Weighted clusters for the spin-1/2 Heisenberg model in a field on the bilayer J₁–J₂ honeycomb lattice, J = (1, 1, 1), h = 5

Spins 1/2 sit on the infinite bilayer J₁–J₂ honeycomb lattice. Its 2D cell has four sites (A1 to A4), and A2(−1,0) is A2 shifted by (−1,0) cells. Each cell's 20 bonds form three symmetry classes:
class 1, J₁ = 1: A1–A2, A1–A2(−1,0), A1–A2(0,−1), A3–A4, A3–A4(1,0), A3–A4(0,1) (in a layer, making separate nets)
class 2, J₂ = 1: A1–A1(1,0), A1–A1(0,1), A1–A1(1,−1), A2–A2(1,0), A2–A2(0,1), A2–A2(1,−1), A3–A3(1,0), A3–A3(0,1), A3–A3(1,−1), A4–A4(1,0), A4–A4(0,1), A4–A4(1,−1) (in a layer, making separate nets)
class 3, J₃ = 1: A1–A4, A2–A3 (rungs, making dimers)
H = Σ J Sᵢ·Sⱼ − h Σ Sᶻᵢ counts each bond once, with h = 5 and ħ = 1. Bound the ground-state energy per site, e.

Bounds are rounded outwards (lower ones down, upper ones up), and a tiny safety margin can shift even round values. Unless stated otherwise, gaps and percentages come from the printed numbers.

Let c₁, c₂, c₃ be the means of ⟨S·S⟩ over each class and m that of ⟨Sᶻ⟩ over the sites. Then e = 1.5 c₁ + 3c₂ + 0.5 c₃ − 5m. Let each bond take the field 0.5 |J| from each end. One bond splits by its total Sᶻ, with levels −0.75, 0.25, −0.25, 0.75. Term by term, e ≥ −5 × 0.75 = −3.7500.

Any state bounds e from above. These repeat a unit along the given cell vectors, perhaps with commuting or disjoint gates on top, so that interval arithmetic can evaluate them on the infinite lattice.
optimized unit | repeated by | e ≤
20 unentangled spins | (2,−3) (1,1) | −1.4075
eight spins with 40 commuting gates exp(−iθSᶻSᶻ), one a bond, in local axes | (1,0) (1,−2) | −1.4355
two 10-site clusters | (2,−3) (1,1) | −1.4293
one 16-site cluster joined by four 4-site gates | (2,−2) (1,1) | −1.4460

For Anderson's cluster bound, spread one cell's total couplings, 6 for c₁, 12 for c₂, 2 for c₃ and −20 for m, over the matching terms in a cluster, to make an operator W. Averaged over its symmetry copies, ⟨W⟩ = 4e in the ground state, so e ≥ λ/4 for its lowest eigenvalue λ. The weights can be tuned, and other terms added with weights that cancel over equivalent places, since neither changes that average. These are six of 49 clusters tried with tuned weights, each the best trade-off of bound and simplicity in its size range, except V, picked as a weaker contrast:
I, a triangle with three of its 17 neighbours: A1, A2, A1(1,0), A1(0,1), A4, A4(1,0)
II, a triangle with five of its 17 neighbours: A1, A2, A1(1,0), A3, A2(0,−1), A2(1,−1), A2(1,0), A2(−1,0)
III, A1 with three of its ten neighbours and six further sites: A1, A2, A2(−1,0), A2(0,−1), A3, A3(−1,0), A3(0,−1), A2(1,−1), A2(−1,1), A2(−1,−1)
IV, a triangle with nine of its 17 neighbours: A1, A2, A1(1,0), A1(0,1), A1(1,−1), A3, A2(0,−1), A2(1,−1), A2(1,0), A2(−1,0), A4, A4(1,0)
V, a class-2 triangle with six of its 18 neighbours and three further sites: A1, A1(1,0), A1(1,−1), A2, A2(0,−1), A2(1,−1), A4, A4(1,0), A4(1,−1), A3, A3(0,−1), A3(1,−1)
VI, a class-2 bond with eleven of its 15 neighbours and one further site: A1, A1(1,0), A2, A1(0,1), A1(1,−1), A2(0,−1), A2(1,−1), A3, A2(1,0), A2(−1,0), A4, A4(1,0), A1(0,−1), A1(2,−1)

The table has certified lower bounds on e, with the number of free weights in brackets. The gap is from a row's best bound to the best trial state's energy, relative to that energy's magnitude, 1.4460.
cluster | sites | bonds by class | equal weights | tuned weights | added pair terms | added three-site terms | gap | seconds
I | 6 | 3+4+2 | −1.9408 | −1.7025 (6) | −1.6997 (14) | −1.6954 (35) | 17% | 0.3
II | 8 | 6+8+1 | −2.0775 | −1.6420 (10) | −1.6373 (24) | −1.6203 (64) | 12% | 0.7
III | 10 | 3+12+3 | −2.0295 | −1.6270 (5) | −1.6243 (11) | −1.6129 (29) | 12% | 2
IV | 12 | 11+13+3 | −1.9380 | −1.6034 (20) | −1.5978 (74) | not run | 10% | 3
V | 12 | 12+12+6 | −1.7018 | none free | none free | none free | 18% | 0.5
VI | 14 | 13+17+3 | −1.9375 | −1.5779 (24) | −1.5680 (100) | not run | 8.4% | 36
On VI, tuned weights close 73% of the gap from −1.9375 and added pair terms 2.0%. The 10 sites of III beat the 12 of V by 0.0889.

Number the sites of III from 1 to 10. Each row's terms share its weight evenly.
for | terms | equal weight | mean in a ground state of that W | tuned weight
c₁ | 1–2, 1–3, 1–4 | 6 | −0.195 | 6
c₂ | 2–3, 2–4, 3–4 | 3 | −0.201 | 8
c₂ | 2–8, 2–9, 3–9, 3–10, 4–8, 4–10 | 6 | −0.088 | 3.6
c₂ | 5–6, 5–7, 6–7 | 3 | 0.181 | 0.4
c₃ | 2–5, 3–6, 4–7 | 2 | −0.180 | 2
m | 1 | −2 | 0.290 | −2.7
m | 2, 3, 4 | −6 | −0.023 | −14.2
m | 5, 6, 7 | −6 | 0.453 | −1.6
m | 8, 9, 10 | −6 | 0.474 | −1.5
Equal weights let m be −0.023 on site 2 but 0.474 on the equivalent site 8. Tuning gives these two terms the weights −4.7 and −0.50, and both means become 0.258 in a mixture of the tuned W's lowest states. For total Sᶻ = 1, 2, 3, 4, 5, W's lowest levels are −6.4605, −6.5090, −6.5111, −6.3538, −5.0000, and no other sector goes below the least of them. With these rounded weights, interval Cholesky factorization proves W ≥ −6.5112, so e ≥ −1.6278. The table's −1.6270 comes from a separate certificate, with the weights tuned to seven decimals.

That optimum still tells apart operators that the lattice makes equivalent. Added terms equalize the sets (a) and (b) in turn, each the best of up to four tried, using two of the six further free weights.
set | added terms | mean just before its turn | weight
(a) | SˣSˣ + SʸSʸ on 2–6, 2–7, 3–5, 3–7, 4–5, 4–6 | 0.052 | −0.495
(a) | SˣSˣ + SʸSʸ on 5–8, 5–9, 6–9, 6–10, 7–8, 7–10 | 0.081 | 0.495
(b) | Sᶻ₂Sᶻ₆, Sᶻ₂Sᶻ₇, Sᶻ₃Sᶻ₅, Sᶻ₃Sᶻ₇, Sᶻ₄Sᶻ₅, Sᶻ₄Sᶻ₆ | 0.080 | 0.29
(b) | Sᶻ₅Sᶻ₈, Sᶻ₇Sᶻ₈, Sᶻ₅Sᶻ₉, Sᶻ₆Sᶻ₉, Sᶻ₆Sᶻ₁₀, Sᶻ₇Sᶻ₁₀ | 0.070 | −0.29
The nine earlier weights are now 6, 8.252, 3.82, −0.072, 2, −2.603, −14.685, −1.158, −1.554. With this rounding, W ≥ −6.4974, so e ≥ −1.6244, a gain of 0.0034. With unrounded weights, the two steps bring 83% and 17% of the gain. The table's −1.6243 comes from a separate certificate, with all eleven free weights tuned to seven decimals.

The best lower bound is the table's entry for VI with added pair terms, whose certificate isn't printed. So −1.5680 ≤ e ≤ −1.4460, which is 0.0385 to 0.1605 below the unentangled state's −1.4075.
uncertified mean | optimum of cluster VI | best trial state | difference × coefficient in e
c₁ | 0.0166 | 0.0455 | 0.0434
c₂ | −0.0479 | 0.0396 | 0.2625
c₃ | −0.1494 | −0.0674 | 0.0410
m | 0.2749 | 0.3199 | −0.2250
The last column adds up to 0.1219, which differs from cluster VI's gap of 0.1220 owing to rounding.

Retuning cluster IV, without added terms, at other values of h gives these bounds, beside its uncertified means:
h | e ≥ | c₁ | c₂ | c₃ | m
2 | −1.0484 | −0.07 | −0.19 | −0.34 | 0.11
3 | −1.1862 | −0.04 | −0.16 | −0.30 | 0.17
4 | −1.3698 | −0.02 | −0.14 | −0.25 | 0.20
6 | −1.9054 | 0.07 | 0.005 | −0.07 | 0.33
7 | −2.2621 | 0.13 | 0.10 | 0.04 | 0.40
9 | −3.2501 | 0.25 | 0.25 | 0.25 | 0.50
Used as a trial state at another h, the original ground state has energy e + (−m)(h − 5), which can't be below that row's bound. Since e ≤ −1.4460, h = 7 gives m ≤ (−2.2621 + 1.4460)/(−2) ≤ 0.409 and h = 2 gives m ≥ (−1.0484 + 1.4460)/3 ≥ 0.132.